Critical couplings of the well (1 + 2r)/(1 + r)⁵, from Birman–Schwinger traces

In the continuum in three dimensions, H = −∇² − g v(r) (ħ = 1, mass ½), with v(r) = (1 + 2r)/(1 + r)⁵. Bound states with ℓ = 0 appear at couplings g₁ < g₂ < …. Bound the first two from the sums Tₙ = Σⱼ gⱼ⁻ⁿ, then repeat for v multiplied by 1/(1 + r)² and for v multiplied by r/(1 + r).

Bounds are rounded outwards (lower ones down, upper ones up). Percentages come from the printed numbers.

At zero energy the reduced radial function obeys f″ = −g v f. Starting from f(∞) = 1, it is regular when the Jost function D(g), its value at r = 0, vanishes. With y = 1 + r and f = Σ(−g)ⁿfₙ, f₀ = 1, the step from v fₙ to fₙ₊₁ turns y^(−p) into y^(2−p)/((p − 1)(p − 2)). With D = Σ(−g)ⁿdₙ:

v f₀ = 2/y⁴ − 1/y⁵
f₁ = 1/(3y²) − 1/(12y³)
d₁ = 1/3 − 1/12 = 1/4 = 0.25
v f₁ = 2/(3y⁶) − 1/(2y⁷) + 1/(12y⁸)
f₂ = 1/(30y⁴) − 1/(60y⁵) + 1/(504y⁶)
d₂ = 1/30 − 1/60 + 1/504 = 47/2520 ≈ 0.01865079
v f₂ = 1/(15y⁸) − 1/(15y⁹) + 13/(630y¹⁰) − 1/(504y¹¹)
f₃ = 1/(630y⁶) − 1/(840y⁷) + 13/(45360y⁸) − 1/(45360y⁹)
d₃ = 1/630 − 1/840 + 13/45360 − 1/45360 = 1/1512 ≈ 0.0006613757
v f₃ = 1/(315y¹⁰) − 1/(252y¹¹) + 1/(567y¹²) − 1/(3024y¹³) + 1/(45360y¹⁴)
f₄ = 1/(22680y⁸) − 1/(22680y⁹) + 1/(62370y¹⁰) − 1/(399168y¹¹) + 1/(7076160y¹²)
d₄ = 1/22680 − 1/22680 + 1/62370 − 1/399168 + 1/7076160 = 19/1389960 ≈ 0.00001366946
d₅ = 1151/6227020800, d₆ ≈ 1.761919×10⁻⁹

Decimals are shown rounded, and later steps use unrounded values. D is the determinant Π(1 − g/gⱼ) of a positive kernel, so T₁ = d₁, T₂ = d₁T₁ − 2d₂, and so on by Newton's identities:

T₂ = 1/16 − 47/1260 = 127/5040 ≈ 0.02519841
T₃ = 127/20160 − 47/10080 + 1/504 = 73/20160 ≈ 0.003621032
T₄ = 73/80640 − 5969/12700800 + 1/6048 − 19/347490 ≈ 0.0005459536
T₅ ≈ 0.00008312574, T₆ ≈ 0.00001268502

Positivity means Tₙ^(−1/n) < g₁ < Tₙ₋₁/Tₙ. By Bonferroni's inequalities, the first zero of D cut off at order n is a lower bound for odd n and an upper one for even n. A validated node count gives 6.5483953 < g₁ < 6.5483954, and brackets give each printed bound's relative error, from the middle of that interval.

n | Tₙ^(−1/n) | Tₙ₋₁/Tₙ | zero at order n
1 | 4.00 (39%) | none | 4.00 (39%)
2 | 6.29 (3.9%) | 9.93 (52%) | none
3 | 6.512 (0.56%) | 6.96 (6.3%) | 6.29 (3.9%)
4 | 6.5420 (0.098%) | 6.633 (1.3%) | 6.577 (0.44%)
5 | 6.5471 (0.020%) | 6.568 (0.30%) | 6.5466 (0.027%)
6 | 6.54814 (0.0039%) | 6.5531 (0.072%) | 6.548477 (0.0012%)

Four traces also define a 2×2 Ritz problem, (T₁ − gT₂)(T₃ − gT₄) = (T₂ − gT₃)², or g² − 70.11404g + 418.8758 = 0. Its roots G₁ ≈ 6.5944 and G₂ ≈ 63.520 give g₁ ≤ 6.595, 1.8 times closer than T₃/T₄, and g₂ ≤ 63.6. Taking G₂⁻⁴ ≈ 6.14×10⁻⁸ out of T₄ raises that trace's bound from 6.54200 to g₁ ≥ 6.54219, which removes 3.0% of its error. Taking G₁⁻² ≈ 0.022996 out of T₂ gives g₂ ≥ 21.3, which is 20% below the node count's g₂ ≈ 26.465.

For v multiplied by 1/(1 + r)²:
v f₀ = 2/y⁶ − 1/y⁷
f₁ = 1/(10y⁴) − 1/(30y⁵)
d₁ = 1/10 − 1/30 = 1/15 ≈ 0.06666667
v f₁ = 1/(5y¹⁰) − 1/(6y¹¹) + 1/(30y¹²)
f₂ = 1/(360y⁸) − 1/(540y⁹) + 1/(3300y¹⁰)
d₂ = 1/360 − 1/540 + 1/3300 = 73/59400 ≈ 0.001228956
v f₂ = 1/(180y¹⁴) − 7/(1080y¹⁵) + 73/(29700y¹⁶) − 1/(3300y¹⁷)
f₃ = 1/(28080y¹²) − 1/(28080y¹³) + 73/(6237000y¹⁴) − 1/(792000y¹⁵)
d₃ = 1/28080 − 1/28080 + 73/6237000 − 1/792000 = 521/49896000 ≈ 0.00001044172
d₄ ≈ 5.085100×10⁻⁸
T₂ = 1/225 − 73/29700 = 59/29700 ≈ 0.001986532
T₃ = 59/445500 − 73/891000 + 521/16632000 = 1361/16632000 ≈ 0.00008183021
T₄ ≈ 5.455347×10⁻⁶ − 2.441361×10⁻⁶ + 6.961146×10⁻⁷ − 2.034040×10⁻⁷ ≈ 3.506697×10⁻⁶
Then g² − 263.8001g + 5589.387 = 0, so 23.109 ≤ g₁ ≤ 23.24 and, from T₂, 86 ≤ g₂ ≤ 241.

For v multiplied by r/(1 + r):
v f₀ = 2/y⁴ − 3/y⁵ + 1/y⁶
f₁ = 1/(3y²) − 1/(4y³) + 1/(20y⁴)
d₁ = 1/3 − 1/4 + 1/20 = 2/15 ≈ 0.1333333
v f₁ = 2/(3y⁶) − 3/(2y⁷) + 71/(60y⁸) − 2/(5y⁹) + 1/(20y¹⁰)
f₂ = 1/(30y⁴) − 1/(20y⁵) + 71/(2520y⁶) − 1/(140y⁷) + 1/(1440y⁸)
d₂ = 1/30 − 1/20 + 71/2520 − 1/140 + 1/1440 = 17/3360 ≈ 0.005059524
v f₂ = 1/(15y⁸) − 1/(5y⁹) + 151/(630y¹⁰) − 25/(168y¹¹) + 257/(5040y¹²) − 31/(3360y¹³) + 1/(1440y¹⁴)
f₃ = 1/(630y⁶) − 1/(280y⁷) + 151/(45360y⁸) − 5/(3024y⁹) + 257/(554400y¹⁰) − 31/(443520y¹¹) + 1/(224640y¹²)
d₃ = 1/630 − 1/280 + 151/45360 − 5/3024 + 257/554400 − 31/443520 + 1/224640 = 1451/16216200 ≈ 0.00008947842
d₄ ≈ 9.123873×10⁻⁷
T₂ = 4/225 − 17/1680 = 193/25200 ≈ 0.007658730
T₃ = 193/189000 − 17/25200 + 1451/5405400 = 1583/2574000 ≈ 0.0006149961
T₄ ≈ 0.00008199948 − 0.00003874953 + 0.00001193046 − 3.649549×10⁻⁶ ≈ 0.00005153086
Then g² − 131.4230g + 1419.847 = 0, so 11.8030 ≤ g₁ ≤ 11.877 and, from T₂, 41.8 ≤ g₂ ≤ 119.6.

In these two cases node counts give g₁ ≈ 23.123 and 11.8113, and g₂ ≈ 105.16 and 51.378, so g₂/g₁ goes from 4.04 to 4.55 and 4.35. Bargmann's 1/T₁ now falls short of g₁ by 35% and 37%, and T₂^(−1/2) by 3.0% and 3.3%.